Relaxation rate of a birth–death process with self-repressed production

A count n = 0, 1, 2, … rises by one at rate b(n) = 16n/(n + 3) + 6/(n + 5) (saturating self-activation + self-repressed production) and falls by one at rate d(n) = 2n (decay). Bound the generator's gap Δ, with no cut-off on n.

Bounds are rounded outwards (lower ones down, upper ones up), and the constant B in Hardy's inequality is rounded up. Percentages come from the printed bounds.

For any observable f, the differences f(n+1) − f(n) decay under a tridiagonal matrix whose row n is −d(n), a(n) = b(n) + d(n+1), −b(n+1). Constants drop out, so its lowest level is Δ. A positive trial vector with successive ratios v(n) gives Chen's Barta-type bound Δ ≥ inf κ(n), κ = a(n) − d(n)/v(n−1) − b(n+1)v(n).
With v = 1, κ = (2n⁴ + 36n³ + 196n² + 198n − 648)/[(n + 5)(n + 6)(n + 4)(n + 3)], and runs −1.8, −9/35, 71/140, 79/84, 1.21, 1.39, …. Its least value is at n = 0, and gives no bound.

From π(n+1)/π(n) = b(n)/d(n+1), the equilibrium π runs 0.124, 0.074, 0.093, 0.112, 0.123, 0.121, 0.107, 0.085, 0.062, 0.042, 0.026, 0.015, 0.0081, 0.0041, …, with median 4 and peaks at 0 and 4. Hardy's inequality gives Δ ≥ 1/(4B), where B is the largest product of a tail's probability and the resistance Σ1/(πb) between it and the median. From the unrounded π, the largest on each side are 0.124 × 11.9 for n ≤ 0 and 0.246 × 2.45 for n ≥ 7. So Δ ≥ 1/(4 × 1.48) ≥ 0.168.

To force κ ≥ x, take p(n) = b(n+1)v(n) from the pivots p(n) = a(n) − x − b(n)d(n)/p(n−1):
n | b | d | a | p at x = 0.66, rounded down | at 0.68, up
0 | 1.2 | 0 | 3.2 | 2.54 | 2.52
1 | 5 | 2 | 9 | 4.4 | 4.36
2 | 254/35 | 4 | 464/35 | 5.99 | 5.92
3 | 8.75 | 6 | 16.75 | 7.32 | 7.21
4 | 206/21 | 8 | 416/21 | 8.42 | 8.25
5 | 10.6 | 10 | 22.6 | 9.35 | 9.08
6 | 370/33 | 12 | 832/33 | 10.1 | 9.72
7 | 11.7 | 14 | 27.7 | 10.8 | 10.2
8 | 1730/143 | 16 | 4304/143 | 11.5 | 10.5
9 | 87/7 | 18 | 227/7 | 12.3 | 10.5
10 | 826/65 | 20 | 2256/65 | 13.3 | 9.83
11 | 725/56 | 22 | 2069/56 | – | 7.3
12 | 1118/85 | 24 | 3328/85 | – | −4.76
As p(10) ≥ b(11), continue with v = 1. Then κ(11 + j) − 0.66 ≥ (67j⁴ + 4154j³ + 94313j² + 922306j + 3237240)/[50(j + 17)(j + 16)(j + 14)(j + 15)] ≥ 0, so Δ ≥ 0.66. The pivot −4.76 shows that a finite block has a level at or below 0.68, so Δ ≤ 0.68.

The same two tests, with x optimized:
pivots kept | tail v | Δ ≥ | Δ ≤ | width over the best upper bound | seconds
3 | 1 | none | 1.31 | – | 0.3
6 | 1 | 0.529 | 0.832 | 45% | 0.2
9 | 1 | 0.653 | 0.712 | 8.8% | 0.3
11 | 1 | 0.6673 | 0.685 | 2.6% | 0.3
14 | 1 | 0.67067 | 0.6727 | 0.30% | 0.3
17 | 1 | 0.670913 | 0.67106 | 0.022% | 0.2
20 | 1 | 0.670925 | 0.670933 | 0.0012% | 0.2

So 0.670925 ≤ Δ ≤ 0.670933, a width of 0.0012% of the upper bound. Hardy reaches 25% of that bound. The test function n has ⟨b⟩/Var n ≈ 8.86/9.24, about 1.43 times that bound (uncertified).